The order of the low levels of BHe₂⁷⁺ (isosceles triangle with apex angle 45°, R = 0.8 bohr)

Two electrons move in the continuum around fixed nuclei: He(1) and He(2) are each a distance R from B, at an angle of 45°, where R = 0.8. In atomic units Ĥ = h₁ + h₂ + 1/r₁₂, with h = −∇²/2 − 2/r_He(1) − 5/r_B − 2/r_He(2). Energies omit the nuclear repulsion, 4/0.6123 + 2·10/0.8 ≈ 31.533. The point group is C2v, with He(1) at (0, 0.31, −0.41), B at (0, 0, 0.33) and He(2) at (0, −0.31, −0.41). Levels are numbered 1¹A₁, 2¹A₁, … in each sector. How much of their order can be proved?

Bounds are rounded outwards (lower ones down, upper ones up). Gaps come from the printed numbers.

The states of h below −1.86 are counted by the eigenvalues above 1 of its Birman–Schwinger kernel. Expanding that in 1950 Sturmians, with a bound on the rest, shows that eigenvalue number 31 is at most 0.97, so there are only 30: 13×a₁ + 7×b₂ + 7×b₁ + 3×a₂. Gaussian orbitals |i⟩ approximate those, and 4×a₁ + 2×b₂ + 2×b₁ + a₂ more allow for correlation. Bounds on their residuals prove h ≥ Σ eᵢ|i⟩⟨i| − 1.86(1 − P), where P projects on all 39. These are the main ones used below, with their radius about the centre of charge, their mean inverse distance from each kind of centre (which shows where they sit) and their e:

orbital | √⟨r²⟩ | ⟨1/r_He(1)⟩ | ⟨1/r_B⟩ | e
1a₁ | 0.451 | 1.35 | 4.87 | −17.666
2a₁ | 0.656 | 2.33 | 1.71 | −10.772
1b₂ | 0.800 | 1.63 | 1.41 | −8.028
1b₁ | 0.856 | 1.18 | 1.46 | −7.273
3a₁ | 1.2 | 0.85 | 1.41 | −6.145
4a₁ | 1.2 | 1.18 | 1.16 | −4.997
2b₂ | 1.1 | 1.19 | 1.15 | −4.957
2b₁ | 1.3 | 0.95 | 0.98 | −4.464
5a₁ | 1.5 | 0.92 | 0.87 | −4.447

Without repulsion a configuration has its bare energy, the sum of its e. A state with an electron outside P is only known to lie above −17.666 − 1.86 = −19.526, a ceiling on every bound from these orbitals. Bazley's projection restores part of the repulsion: by Cauchy–Schwarz, 1/r₁₂ is at least the operator that is (Q r₁₂ Q)⁻¹ on a set Q of configurations and 0 elsewhere, so that replacement lowers every level. Here Q holds all 1521 products, and the true Ĥ in the same space gives upper bounds (17 s). Each gap is relative to the level's distance below the one-electron ion at −17.656.

level | leading configuration (uncertified) | its bare energy | lower | upper | gap
1¹A₁ | (1a₁)² 98% | −17.666 − 17.666 = −35.332 | −32.708 | −32.434 | 1.9%
1³A₁ | 1a₁ 2a₁ over 99% | −17.666 − 10.772 = −28.438 | −27.187 | −27.150 | 0.39%
2¹A₁ | 1a₁ 2a₁ 97% | −17.666 − 10.772 = −28.438 | −26.845 | −26.708 | 1.5%
1³B₂ | 1a₁ 1b₂ 99% | −17.666 − 8.028 = −25.694 | −24.472 | −24.433 | 0.58%
1¹B₂ | 1a₁ 1b₂ 98% | −17.666 − 8.028 = −25.694 | −24.331 | −24.257 | 1.1%
1³B₁ | 1a₁ 1b₁ 99% | −17.666 − 7.273 = −24.939 | −23.708 | −23.673 | 0.58%
1¹B₁ | 1a₁ 1b₁ 97% | −17.666 − 7.273 = −24.939 | −23.562 | −23.489 | 1.3%
2³A₁ | 1a₁ 3a₁ 98% | −17.666 − 6.145 = −23.811 | −22.753 | −22.722 | 0.61%
3¹A₁ | 1a₁ 3a₁ 96% | −17.666 − 6.145 = −23.811 | −22.621 | −22.542 | 1.6%
3³A₁ | 1a₁ 4a₁ 93% | −17.666 − 4.997 = −22.663 | −21.760 | −21.714 | 1.1%
4¹A₁ | 1a₁ 4a₁ 92% | −17.666 − 4.997 = −22.663 | −21.679 | −21.581 | 2.5%
2³B₂ | 1a₁ 2b₂ 98% | −17.666 − 4.957 = −22.623 | −21.639 | −21.577 | 1.6%
2¹B₂ | 1a₁ 2b₂ 96% | −17.666 − 4.957 = −22.623 | −21.598 | −21.511 | 2.3%
4³A₁ | 1a₁ 5a₁ 93% | −17.666 − 4.447 = −22.113 | −21.325 | −21.291 | 0.94%
5¹A₁ | 1a₁ 5a₁ 93% | −17.666 − 4.447 = −22.113 | −21.303 | −21.255 | 1.3%
2³B₁ | 1a₁ 2b₁ 97% | −17.666 − 4.464 = −22.130 | −21.264 | −21.220 | 1.2%
2¹B₁ | 1a₁ 2b₁ 96% | −17.666 − 4.464 = −22.130 | −21.235 | −21.176 | 1.7%

The same calculation puts every other level at −20.993 or above, so exactly 9·1 + 8·3 = 33 states lie lower, counting each level's spin and spatial degeneracy. The proved order is 1¹A₁ < 1³A₁ < 2¹A₁ < 1³B₂ < 1¹B₂ < 1³B₁ < 1¹B₁ < 2³A₁ < 3¹A₁ < 3³A₁ < {4¹A₁, 2³B₂, 2¹B₂} < {4³A₁, 5¹A₁, 2³B₁, 2¹B₁}, with chains of overlapping enclosures in braces. Within braces, 4³A₁ lies below 2³B₁ and 2¹B₁; 5¹A₁ lies below 2¹B₁.

Separate Temple–Lehmann bounds with correlated Gaussians narrow 1¹A₁ to [−32.4478055, −32.4477843], 1³A₁ to [−27.1518781, −27.1518026], 2¹A₁ to [−26.71868, −26.71837] and 1³B₂ to [−24.437128, −24.436792].

Where one configuration makes up at least half of both a triplet and a singlet of the same symmetry, the best of these enclosures test Hund's rule. The means are those of the pure configuration in each spin:

configuration | levels | ⟨r₁₂⟩ | ⟨1/r₁₂⟩ | singlet − triplet | lower level
1a₁ 2a₁ | 1³A₁, 2¹A₁ | 0.882, 0.782 | 1.29, 1.75 | [0.4331226, 0.4335081] | triplet
1a₁ 1b₂ | 1³B₂, 1¹B₂ | 0.910, 0.842 | 1.28, 1.51 | [0.105792, 0.180128] | triplet
1a₁ 1b₁ | 1³B₁, 1¹B₁ | 0.910, 0.839 | 1.30, 1.54 | [0.111, 0.219] | triplet
1a₁ 3a₁ | 2³A₁, 3¹A₁ | 1.06, 1.03 | 1.12, 1.35 | [0.101, 0.211] | triplet
1a₁ 4a₁ | 3³A₁, 4¹A₁ | 1.25, 1.23 | 0.996, 1.15 | [0.035, 0.179] | triplet
1a₁ 2b₂ | 2³B₂, 2¹B₂ | 1.12, 1.10 | 1.07, 1.16 | [−0.021, 0.128] | undecided
1a₁ 5a₁ | 4³A₁, 5¹A₁ | 1.48, 1.48 | 0.808, 0.858 | [−0.012, 0.070] | undecided
1a₁ 2b₁ | 2³B₁, 2¹B₁ | 1.29, 1.28 | 0.931, 0.989 | [−0.015, 0.088] | undecided